Bounds on ground-state correlations in the infinite-U Hubbard model on a chain with four-rings and three sites per cell at n = 5/6

Spin-½ electrons move on an infinite one-dimensional lattice with sites A, B and C in each cell, and the operators c are projected so that no site is doubly occupied. Each cell's bonds, with the far end's cell offset in brackets, are of three types:
  α: A–B
  β: B–C
  γ: A–B(1), B–A(1)
Coordination numbers are 3 for A, 4 for B, and 1 for C.

  H = −Σ_bonds t T_ij,

with T_ij = Σ_σ (c†_iσ c_jσ + h.c.) and n_i = n_i↑ + n_i↓. Here t = 1. There are n = 5/6 electrons per site, or 5/2 per cell, and e is the ground-state energy per site. What can be proved about ⟨S(B0)·S(A1)⟩ and ⟨n(C0)⟩, with S_i the spin at i, and about other local means, in any ground state averaged over the translations and point symmetries of H? Sites are named by position, so B1 is site B of cell 1.

Bounds and proved ranges are rounded outwards (lower ends down, upper ends up), and a tiny safety margin can shift even round values. Percentages and ratios come from the printed numbers.

Averaging also over spin rotations changes none of the means bounded here. The state's expectation values (moments) have the given density, and obey four more kinds of constraint. Minimizing and maximizing a mean over all symmetric moments that do so is a semidefinite program, whose dual certifies the range.

Positivity: ⟨O†O⟩ ≥ 0 for every O on one bond, and for all linear combinations of the following. Operators are taken from windows: those of radius 0 to 5, counted in bonds, around the site C0 hold 1, 2, 5, 9, 17 and 21 sites. The largest supplies c_i. That of radius 2 supplies S_i; n_i; c†_i c_j; c_i c_j; ñ_i c_j; S_i c_j; S_i S_j; S_i c_l; ñ_i c_l. Here a pair i, j is a bond; l is two bonds from i; ñ_i = n_i − 2/3. Adjoints and all spin components are included. Positivity is also imposed for all O on the sites A0 B0 C0 A1. These involve 478 moments and give e ≥ −0.5080.

Energy: a ground state lies below every trial state. Uncorrelated sites, filled at random, have energy 0. A Fermi sea with one fixed spin direction on each site (a net spin of 0.42 per site) gives e ≤ −0.4164. Matrix-product states of bond dimension 16, 40 and 100 give e ≤ −0.4177, −0.4215 and −0.4217. So the moments' energy is held below −0.4217.

Stationarity: ⟨[H, O]⟩ = 0 for every number-conserving O. A search among O of low degree gave nine independent equations with no new moments, raising the bound to −0.5068. Examples follow. We write S_ij = ½ c†_i σ c_j + h.c. (σ being the Pauli matrices).
O = Σ_σ c†_iσ c_jσ − h.c., with i = C0, j = B0, gives after merging equivalent terms
  −2⟨n(B0)⟩ + 2⟨n(C0)⟩ + ⟨T(A0,C0)⟩ + 2⟨T(C0,A1)⟩ − 0.5⟨n(B0) T(A0,C0)⟩ + 2⟨S(B0)·S(A0,C0)⟩ − ⟨n(B0) T(C0,A1)⟩ + 4⟨S(B0)·S(C0,A1)⟩ = 0.
From the best trial state's unrounded means these terms are about −1.50, 1.92, −0.04, −0.09, 0.02, −0.13, 0.05 and −0.23, which cancel to two decimals. Without stationarity, the moments found at the lowest and highest ⟨S(B0)·S(A1)⟩ make it −0.35 and −0.56.
O = Σ_σ c†_iσ c_jσ − h.c., with i = B2, j = A1, gives after merging equivalent terms
  −2⟨n(A1)⟩ + 2⟨n(B1)⟩ − ⟨T(A1,A2)⟩ − ⟨T(A1,C2)⟩ + ⟨T(B1,B2)⟩ + ⟨T(B0,B2)⟩ − ⟨T(A1,A3)⟩ − 0.5⟨n(A1) T(B1,B2)⟩ + 2⟨S(A1)·S(B1,B2)⟩ + 0.5⟨n(B2) T(A1,A2)⟩ − 2⟨S(B2)·S(A1,A2)⟩ + 0.5⟨n(B2) T(A1,C2)⟩ − 2⟨S(B2)·S(A1,C2)⟩ − 0.5⟨n(A1) T(B0,B2)⟩ + 2⟨S(A1)·S(B0,B2)⟩ + 0.5⟨n(B2) T(A1,A3)⟩ − 2⟨S(B2)·S(A1,A3)⟩ = 0.
Without stationarity, the moments found at the lowest and highest ⟨S(B0)·S(A1)⟩ make it 0.21 and 0.16.
O = Σ_σ c†_iσ c_jσ − h.c., with i = B0, j = A0, gives after merging equivalent terms
  −2⟨n(A0)⟩ + 2⟨n(B0)⟩ − ⟨T(A0,C0)⟩ − 2⟨T(A0,A1)⟩ + 2⟨T(B0,B1)⟩ + 0.5⟨n(B0) T(A0,C0)⟩ − 2⟨S(B0)·S(A0,C0)⟩ + ⟨n(B0) T(A0,A1)⟩ − 4⟨S(B0)·S(A0,A1)⟩ − ⟨n(A0) T(B0,B1)⟩ + 4⟨S(A0)·S(B0,B1)⟩ = 0.
From the best trial state's unrounded means these terms are about −1.583, 1.501, 0.039, 0.224, −0.271, −0.021, 0.131, −0.128, 0.305, 0.153 and −0.350, which cancel to three decimals. Without stationarity, the moments found at the lowest and highest ⟨S(B0)·S(A1)⟩ make it 0.15 and 0.13.

Stability: the state is a ground state of H − μN for some chemical potential μ, so ⟨O†[H − μN, O]⟩ ≥ 0. This is imposed for linear combinations of one-site operators from the window of radius 2. Since μ is unknown, they have to conserve N. For Hermitian O it is the sum rule ⟨[O, [H, O]]⟩ ≥ 0:
  O = n(B0) gives ⟨T(A0,B0)⟩ + ⟨T(B0,C0)⟩ + 2⟨T(B0,A1)⟩ ≥ 0.

The table has the proved ranges as constraints are added, and then as some are weakened again.
constraints | ⟨S(B0)·S(A1)⟩ | ⟨n(C0)⟩ | seconds
single bonds and energy | −0.525 to 0.175 | 0.801 to 1.000 | <0.1
positivity and energy | −0.325 to 0.164 | 0.801 to 1.000 | 1
+ stationarity | −0.318 to 0.155 | 0.885 to 0.985 | 2
+ stability | −0.318 to 0.155 | 0.885 to 0.985 | 2
all four, with the mean-field ceiling −0.4164 | −0.322 to 0.156 | 0.880 to 0.985 | 2
no energy ceiling | −0.465 to 0.236 | 0.549 to 1.000 | 1
no energy ceiling and no stability | −0.465 to 0.236 | 0.549 to 1.000 | 1
For ⟨S(B0)·S(A1)⟩, stationarity narrows the range by 3.3%. With no ceiling it is 1.5 times as wide. For ⟨n(C0)⟩, stationarity narrows the range by 50%. With no ceiling it is 4.5 times as wide.

With all constraints, the proved ranges are these, beside uncertified values.
mean | bonds apart | proved range | best trial state | mean field
⟨n(C0)⟩ | 0 | 0.885 to 0.985 | 0.958 | 0.952
⟨n(B0)⟩ | 0 | 0.678 to 0.816 | 0.750 | 0.750
⟨n(A0)⟩ | 0 | 0.700 to 0.893 | 0.791 | 0.798
⟨T(A0,B0)⟩ | 1 | 0.148 to 0.474 | 0.378 | 0.447
⟨T(B0,C0)⟩ | 1 | 0.036 to 0.319 | 0.202 | 0.212
⟨T(B0,A1)⟩ | 1 | 0.294 to 0.472 | 0.343 | 0.295
⟨S(B0)·S(A1)⟩ | 1 | −0.318 to 0.155 | −0.068 | 0.144
⟨S(B0)·S(C0)⟩ | 1 | −0.546 to 0.197 | −0.079 | 0.176
⟨S(A0)·S(B0)⟩ | 1 | −0.428 to 0.161 | 0.084 | 0.137
⟨S(A0)·S(A2)⟩ | 2 | −0.574 to 0.198 | −0.142 | 0.159
⟨S(A0)·S(C0)⟩ | 2 | −0.602 to 0.207 | −0.079 | 0.188
⟨n(A0) n(B0)⟩ | 1 | 0.517 to 0.646 | 0.558 | 0.549
⟨n(B0) n(C0)⟩ | 1 | 0.607 to 0.800 | 0.709 | 0.703
⟨n(B0) n(A1)⟩ | 1 | 0.518 to 0.626 | 0.564 | 0.577
⟨n(A0) n(C0)⟩ | 2 | 0.684 to 0.830 | 0.753 | 0.751
⟨n(C0) n(A1)⟩ | 2 | 0.684 to 0.825 | 0.754 | 0.757

The sign of the spin correlation is left open for ⟨S(B0)·S(A1)⟩, ⟨S(B0)·S(C0)⟩, ⟨S(A0)·S(B0)⟩, ⟨S(A0)·S(A2)⟩ and ⟨S(A0)·S(C0)⟩. The ranges prove, for instance, ⟨n(C0)⟩ > ⟨n(B0)⟩. They exclude none of the mean-field values. The energy itself is known to 20% of the 0.4217 gained over the uncorrelated sites: −0.5068 ≤ e ≤ −0.4217.